28 spin-polarized electrons on Haldane's sphere at 2l = 35 with softened Coulomb repulsion in graphene's n = 1 level

N = 28 spin-polarized electrons share the 36 orbitals of one Landau level on a sphere, a finite shell with l = 35/2. That is the value 2l = (5/4) N of the conjugate Laughlin ν = 4/5 state. With n_m the number of pairs of angular momentum 2l − m (m odd), and Haldane's pseudopotentials V_m as coefficients,
H = 0.2499 n₁ + 0.2151 n₃ + 0.1913 n₅ + 0.1743 n₇ + 0.1617 n₉ + 0.1521 n₁₁ + 0.1445 n₁₃ + 0.1385 n₁₅ + 0.1336 n₁₇ + 0.1296 n₁₉ + 0.1263 n₂₁ + 0.1237 n₂₃ + 0.1215 n₂₅ + 0.1199 n₂₇ + 0.1186 n₂₉ + 0.1177 n₃₁ + 0.1171 n₃₃ + 0.1168 n₃₅.
These are the rounded values for 1/√(r² + 9) (in units of e²/εℓ) in graphene's n = 1 level (equal parts of n = 0 and n = 1), with r the chord in magnetic lengths ℓ and radius √17. There is no neutralizing background. Bound the ground-state energy E.

Bounds are rounded outwards (lower ones down, upper ones up), and the certificate's constant down. Gaps come from the printed numbers, and the shares of the excess are rounded to sum to 100%.

The 18 numbers n_m ≥ 0 sum to 378. Spread evenly over the pair states they give 62.941, the mean energy of all 3.0×10⁷ states. The occupations 100111111111111111000001111111111110 of the L_z orbitals give E ≤ 62.686. An unrestricted determinant (0.5 s) gives E ≤ 62.630. Gaps to the best upper bound are given as shares of the 0.311 gained below that mean.

Minimizing ⟨H⟩ over mean n_m, under conditions that every state obeys, bounds E from below. The rank-k density multipole has the square G_k = 28 + 2 Σ R_k(m) n_m ≥ 0, where the 6j symbol in R_k(m) = 36(−1)^m{35/2 35/2 35−m; 35/2 35/2 k} makes it a polynomial in x = (35 − m)(36 − m)/647.5 − 1: R₁ = x, R₂ = (3885 x² + 6 x − 1295)/2584. The eight holes form h_m = n_m − (5/9) w_m ≥ 0 pairs in a channel of w_m states, so n₁ ≥ 115/3, n₃ ≥ 325/9, n₅ ≥ 305/9 and so on.
With G₁ alone, the minimum 58.330 has n₉ ≈ 87.16 and n₁₁ ≈ 290.84, where R₁ ≈ 0.084, −0.073 and G₁ = 0. Dually, with rounded multipliers, every V_m ≥ 0.1565 + 0.0609 R₁, and Σ R_k n_m ≥ −14, so E ≥ 378·0.1565 − 14·0.0609 ≥ 58.304.
With G₁ and G₂ alone, the minimum 61.178 has n₅ ≈ 39.10, n₇ ≈ 245.48 and n₃₅ ≈ 93.42, where R₂ ≈ −0.214, −0.404, 1.000 and G₁ = G₂ = 0. Dually, again with rounded multipliers, every V_m ≥ 0.1652 + 0.0704 R₁ + 0.0220 R₂, so E ≥ 378·0.1652 − 14·0.0924 ≥ 61.152.
With G₁, …, G₃ alone, the minimum 62.296 has n₃ ≈ 62.08, n₅ ≈ 131.89, n₁₉ ≈ 142.40 and n₂₁ ≈ 41.63, where R₃ ≈ −0.317, −0.450, 0.385, 0.246 and G₁ = G₂ = G₃ = 0.
With G₁, …, G₄ alone, the minimum 62.504 has n₃ ≈ 129.50, n₅ ≈ 17.42, n₁₃ ≈ 33.18, n₁₅ ≈ 157.02 and n₃₅ ≈ 40.88, where R₄ ≈ −0.434, −0.194, 0.213, −0.015, 1.000 and G₁ = G₂ = G₃ = G₄ = 0.
Each row gives the bound, and the multipole that its minimum violates most, both from unrounded n_m.
conditions | E ≥ | gap | worst multipole | time
G_k, k ≤ 1 | 58.330 | 1383% | G₂ = −344 | <1 ms
G_k, k ≤ 2 | 61.178 | 467% | G₃ = −363 | 1 ms
G_k, k ≤ 3 | 62.296 | 107% | G₄ = −224 | 2 ms
G_k, k ≤ 4 | 62.504 | 41% | G₅ = −238 | 2 ms
G_k, k ≤ 5 | 62.555 | 24% | G₁₆ = −98 | 3 ms
G_k, k ≤ 6 | 62.560 | 23% | G₂₁ = −110 | 3 ms
G_k, k ≤ 8 | 62.560 | 23% | G₂₁ = −108 | 4 ms
G_k, k ≤ 10 | 62.561 | 22% | G₂₁ = −103 | 6 ms
G_k, k ≤ 12 | 62.563 | 22% | G₁₃ = −90 | 7 ms
G_k, k ≤ 16 | 62.565 | 21% | G₂₁ = −43 | 10 ms
G_k, k ≤ 20 | 62.565 | 21% | G₂₁ = −38 | 20 ms
G_k, k ≤ 28 | 62.567 | 20% | G₃₃ = −2.0 | 40 ms
G_k, k ≤ 35 | 62.567 | 20% | all ≥ 0 | 50 ms
all G_k, holes | 62.585 | 14% | all ≥ 0 | 80 ms
Onsager's choice, subtracting the potential's own multipole expansion, gives 62.551 (gap 25%).

A rounded certificate for the full linear program subtracts
0.03477 G₁ + 0.01146 G₂ + 0.00267 G₃ + 0.00018 G₇ + 0.00004 G₂₀ + 0.00005 G₂₁ + 0.00999 h₁ + 0.0027 h₃ + 0.00037 h₅ + 0.00007 h₁₇ + 0.00003 h₁₉ + 0.00025 h₂₇ + 0.00052 h₂₉ + 0.0009 h₃₁ + 0.00115 h₃₃ + 0.00127 h₃₅
from H, leaving the constant −0.867266 and pair energies ≥ 0.167857. So E ≥ 378·0.167857 − 0.867266 ≥ 62.582. The best trial state's excess of 0.048 over that sits, by unrounded values, in G₁ (32%), G₂ (30%), G₃ (13%) and h₃ (8%), with the other 17% in smaller terms. The unrounded certificate, which isn't printed, proves the stronger 62.585.

For cubic O, O†O + OO† has no three-body part, so it constrains the n_m too. Its positivity for O = a†a†a† (T1: 48 blocks up to 6×6, 0.1 s) leaves the bound as it is. Adding O = a†a†a (T2: 52 blocks up to 18×18, 0.3 s) gives 62.594 (gap 12%). In all, 62.594 ≤ E ≤ 62.630, with the lower bound from the run with T2, whose own certificate isn't printed.

The mean n_m for m ≤ 19 at each optimum, and the structure factor from all the unrounded n_m (uncertified):
m | x | spread evenly | linear program | + T1, T2 | best trial
1 | 0.84 | 41.40 | 38.33 | 38.33 | 38.46
3 | 0.63 | 39.00 | 36.11 | 36.11 | 37.40
5 | 0.44 | 36.60 | 33.89 | 38.23 | 37.50
7 | 0.25 | 34.20 | 46.56 | 37.66 | 36.40
9 | 0.08 | 31.80 | 30.93 | 33.27 | 33.23
11 | −0.07 | 29.40 | 27.22 | 29.33 | 29.57
13 | −0.22 | 27.00 | 25.93 | 26.27 | 26.50
15 | −0.35 | 24.60 | 23.28 | 23.61 | 23.97
17 | −0.47 | 22.20 | 20.56 | 21.71 | 21.70
19 | −0.58 | 19.80 | 18.33 | 19.67 | 19.62
G_k/28 for k = 1, …, 12, linear program: 0, 0, 0, 0.25, 0.91, 0.17, 0, 0.19, 0.26, 0.67, 0.36, 0.01.
+ T1, T2: 0.00, 0.01, 0.04, 0.33, 0.59, 0.27, 0.21, 0.22, 0.27, 0.32, 0.32, 0.31.
Best trial: 0.02, 0.04, 0.08, 0.30, 0.50, 0.23, 0.27, 0.26, 0.29, 0.30, 0.28, 0.28.

Adding ⟨H⟩ ≤ 62.63 and extremizing each quantity proves that every ground state has 38.33 ≤ ⟨n₁⟩ ≤ 40.55, 36.11 ≤ ⟨n₃⟩ ≤ 41.17, 0.55 ≤ ⟨G₅⟩ ≤ 22.66 and G₁ ≤ 1.03. As L(L + 1) = 323.75 G₁, its angular momentum is L ≤ 17, out of a possible 112.